Diffusion coefficient of crowding-limited Kawasaki dynamics of a lattice gas with nearest-neighbour attraction

Each site of an infinite chain is empty (0) or holds a particle (1). Strings of adjacent sites change at these rates:
0100 ⇌ 0010: 1 both ways
0101 ⇌ 0011: 1/2 forward, 1/4 back
1100 ⇌ 1010: 1/4 forward, 1/2 back
1101 ⇌ 1011: 1/8 both ways
The equilibrium is a Markov chain along the line, in which 1 follows 0 with probability 1/2 and 0 follows 1 with probability 1/3. Particles are conserved, so there is no gap: if nothing else is conserved, hydrodynamics predicts that a wave of small wave number k relaxes at the rate Dk². Bound the Green–Kubo coefficient D.

Bounds are rounded outwards (lower ones down, upper ones up). Percentages come from the printed bounds, and the one after “at least” is rounded down.

The density is 3/5, and the particle number's variance per site is χ = (6/25)(7/6)/(5/6) = 42/125. By the Varadhan–Spohn formula, Dχ is the infimum of ΣPc(d + δG)². The sum is over the forward moves, of probability P, rate c and particle displacement d, and δG is the change in any weighted count G of local patterns. G = 0 gives Dχ ≤ (1/30) + (1/30)(1/2) + (1/15)(1/4) + (1/15)(1/8) = 3/40, so D ≤ 25/112.

Upper bounds. Let N count a pattern, with * for any site. Scaling one count optimally removes b²/A, where b = ΣPc·d·δG and A = ΣPc·δG². For G = N(1*11) − N(11*1), the flux Pc splits by (d, δG) as (1, −1): 1/54, (1, 0): 29/864, (1, 1): 41/2160, (1, 2): 17/4320. The distinct gains from a pattern of up to 4 sites that contains no 0, alone or less its mirror image:
G | b | A | D ≤
N(1*11) | 1/240 | 533/19440 | 0.2214
N(1*11) − N(11*1) | 1/120 | 23/432 | 0.2194

Lower bounds. Take other reversible rates a, of either sign, on the same moves, such that forward minus backward rates in a window equal h(window less its last site) − h(window less its first). Then ΣPa·δG = 0 for every G, and Cauchy–Schwarz gives Dχ ≥ (ΣPad)²/Σ(Pa²/c).
With each rule padded to 4 sites, take a = 8 for 0100→0010, 6 for 0101→0011, 3 for 1100→1010, 1 for 1101→1011. Then h = 8[*1*] − 5[*11] + 2[1*1] − 5[11*] + 3[111], where brackets test a pattern. So Dχ ≥ (11/15)²/(112/15), and D ≥ 0.2143.
With each rule padded to 6 sites, take a = 34 for 001000→000100, 32 for 001001→000101, 32 for 101000→100100, 30 for 101001→100101, 22 for 001010→000110, 24 for 001011→000111, 18 for 101010→100110, 20 for 101011→100111, 11 for 011000→010100, 9 for 011001→010101, 12 for 111000→110100, 10 for 111001→110101, 3 for 011010→010110, 4 for 011011→010111, 4 for 111010→110110, 5 for 111011→110111. Then h = 34[**1**] − 2[**1*1] − 23[**11*] + 3[**111] + 2[*1**1] + 10[*1*1*] − 4[*1*11] − 23[*11**] + 14[*111*] + [*1111] + 2[1**1*] − 2[1*1**] − 2[1*1*1] + 2[1*111] − 4[11*1*] + [11*11] + 3[111**] + 2[111*1] + [1111*] − 3[11111]. So Dχ ≥ (25/9)²/(14281/135), and D ≥ 0.2170.

Optimizing over all patterns, or all such rates, within a window:
sites | independent choices of a | D ≥ | D ≤ | seconds
2 | – | – | 0.2233 | <0.01
3 | – | – | 0.2233 | <0.01
4 | 2 | 0.2146 | 0.21934 | <0.01
5 | – | – | 0.21891 | 0.01
6 | 4 | 0.2171 | 0.218830 | 0.04
7 | – | – | 0.218811 | 0.1
8 | 10 | 0.21854 | 0.218806 | 0.7
10 | 32 | 0.218738 | – | 2

So 0.218738 ≤ D ≤ 0.218806, a width of 0.031% of the upper bound. The uncorrelated estimate G = 0 is too high by at least 2.0%.